Sharing the kinetic energy among the terms of the potential −0.25/r^(3/2) + √r + 10r² + r⁶ in two dimensions

In the continuum in two dimensions, H = −∇² + V(r) (ħ = 1, mass ½), with V(r) = −0.25/r^(3/2) + √r + 10r² + r⁶. Bound the lowest level E for |m| = 1, |m| = 2 and |m| = 4 by splitting H into four one-term problems. Errors, in brackets, are relative to the kinetic energy.

Bounds are rounded outwards (lower ones down, upper ones up), and the scaled levels ε are rounded down. Errors come from the printed numbers.

Give each term a share x of T = −∇². The lowest level of a sum is at least the sum of the lowest levels, which by scaling are 0.00390625ε/x³ for −0.25/r^(3/2), x^(1/5) ε for √r, √10 √x ε for 10r² and x^(3/4) ε for r⁶. Each ε is the level for coefficients of unit size. It depends on λ, where the centrifugal term is (λ² − ¼)/r². For r², ε = 2 + 2λ. Validated node counts bound ε from below in the other cases. The best shares make ⟨T⟩ equal in the pieces' own ground states. Next, λ²/r² can have its own shares y, so that a piece's kinetic part is proportional to x(−d²/dr² − 1/(4r²)) + yλ²/r², and its own λ is λ√(y/x). The best y make the pieces agree on ⟨1/r²⟩ too. Moments are uncertified, as is a piece's slack, which is its energy in the true state minus its lowest level. Errors are measured from the middle of the true level's interval.

For |m| = 1, λ = 1, and the true level has 13.47934 < E < 13.47935, ⟨T⟩ ≈ 7.41 and ⟨1/r²⟩ ≈ 3.71. With ε = −0.0178006, 2.08626, 4 and 6.29849, equal shares give −0.004 + 1.581 + 6.325 + 2.227, or E ≥ 10.12 (45%), and ⟨T⟩ ≈ 0.0534, 1.26, 12.6 and 6.68. Shares 0.0729, 0.0275, 0.7326 and 0.167 give −0.1795 + 1.0168 + 10.8266 + 1.6454, or E ≥ 13.30 (2.4%), with ⟨T⟩ ≈ 7.39, 7.39, 7.39 and 7.39, and ⟨1/r²⟩ ≈ 5.52, 4.09, 3.69 and 3.23. With both kinds of share:
term | x | y | own λ | ε | level | ⟨1/r²⟩ | share of slack
−0.25/r^(3/2) | 0.014 | 0.11 | 2.8031 | −0.000107369 | −0.1528 | 3.71 | 20%
√r | 0.022 | 0.0331 | 1.2266 | 2.18721 | 1.0195 | 3.72 | 6%
10r² | 0.744 | 0.7249 | 0.98708 | 3.97416 | 10.8401 | 3.71 | 18%
r⁶ | 0.22 | 0.132 | 0.77460 | 5.38808 | 1.7308 | 3.72 | 56%
This sums to E ≥ 13.437 (0.57%), so y removes 76% of the error. The radial function r exp(−½(r/b)²) has ⟨H⟩ ≈ 2/b² − 0.226601/b^(3/2) + 1.133√b + 20b² + 24b⁶. At b = 0.519 that is 7.4250 − 0.6061 + 0.8162 + 5.3872 + 0.4690, so E ≤ 13.492 (0.17%). The radial function r exp(−½(r/b)^2.1) has ⟨H⟩ ≈ 2.191347/b² − 0.238932/b^(3/2) + 1.10968√b + 18.2706b² + 17.5161b⁶. At b = 0.544 that is 7.40480 − 0.59549 + 0.81846 + 5.40693 + 0.45397, so E ≤ 13.4887 (0.13%).

For |m| = 2, λ = 2, and the true level has 20.87816 < E < 20.87817, ⟨T⟩ ≈ 11.4 and ⟨1/r²⟩ ≈ 1.87. With ε = −0.000628446, 2.48857, 6 and 10.8219, equal shares give −0.0002 + 1.886 + 9.487 + 3.826, or E ≥ 15.1 (51%), and ⟨T⟩ ≈ 0.00189, 1.51, 19.0 and 11.5. Shares 0.0284, 0.02, 0.6936 and 0.258 give −0.107 + 1.138 + 15.802 + 3.918, or E ≥ 20.75 (1.1%), with ⟨T⟩ ≈ 11.3, 11.4, 11.4 and 11.4, and ⟨1/r²⟩ ≈ 2.41, 2.03, 1.90 and 1.72. With both kinds of share:
term | x | y | own λ | ε | level | ⟨1/r²⟩
−0.25/r^(3/2) | 0.004 | 0.0363 | 6.0249 | −0.00000156884 | −0.0958 | 1.87
√r | 0.013 | 0.0235 | 2.6890 | 2.71743 | 1.1401 | 1.87
10r² | 0.643 | 0.7172 | 2.1122 | 6.22449 | 15.7837 | 1.87
r⁶ | 0.34 | 0.223 | 1.6197 | 9.0131 | 4.0131 | 1.87
This sums to E ≥ 20.841 (0.33%), so y removes 71% of the error. The radial function r² exp(−½(r/b)^2.2) has ⟨H⟩ ≈ 3.676833/b² − 0.161519/b^(3/2) + 1.215185√b + 24.53987b² + 30.8172b⁶. At b = 0.567 that is 11.43689 − 0.37831 + 0.91503 + 7.88930 + 1.02398, so E ≤ 20.8869 (0.077%).

For |m| = 4, λ = 4, and the true level has 36.4051 < E < 36.4052, ⟨T⟩ ≈ 20.8 and ⟨1/r²⟩ ≈ 1.01. With ε = −0.0000155487, 3.08742, 10 and 21.9019, equal shares give −4×10⁻⁶ + 2.34 + 15.81 + 7.74, or E ≥ 25.8 (51%), and ⟨T⟩ ≈ 0.0000466, 1.87, 31.6 and 23.2. Shares 0.00968, 0.0124, 0.58292 and 0.395 give −0.067 + 1.283 + 24.144 + 10.913, or E ≥ 36.27 (0.65%), with ⟨T⟩ ≈ 20.8, 20.7, 20.7 and 20.7, and ⟨1/r²⟩ ≈ 1.19, 1.08, 1.04 and 0.968. With both kinds of share:
term | x | y | own λ | ε | level | ⟨1/r²⟩
−0.25/r^(3/2) | 0.0011 | 0.0111 | 12.706 | −0.000000021264 | −0.0624 | 1.03
√r | 0.0069 | 0.014 | 5.6977 | 3.48528 | 1.2883 | 1.01
10r² | 0.48 | 0.6099 | 4.5089 | 11.0177 | 24.1386 | 1.01
r⁶ | 0.512 | 0.365 | 3.3773 | 18.189 | 11.0093 | 1.01
This sums to E ≥ 36.373 (0.15%), so y removes 76% of the error. The radial function r⁴ exp(−½(r/b)^2.3) has ⟨H⟩ ≈ 7.07847/b² − 0.109855/b^(3/2) + 1.34924√b + 35.4421b² + 70.2927b⁶. At b = 0.583 that is 20.8258 − 0.2468 + 1.0302 + 12.0464 + 2.7601, so E ≤ 36.416 (0.052%).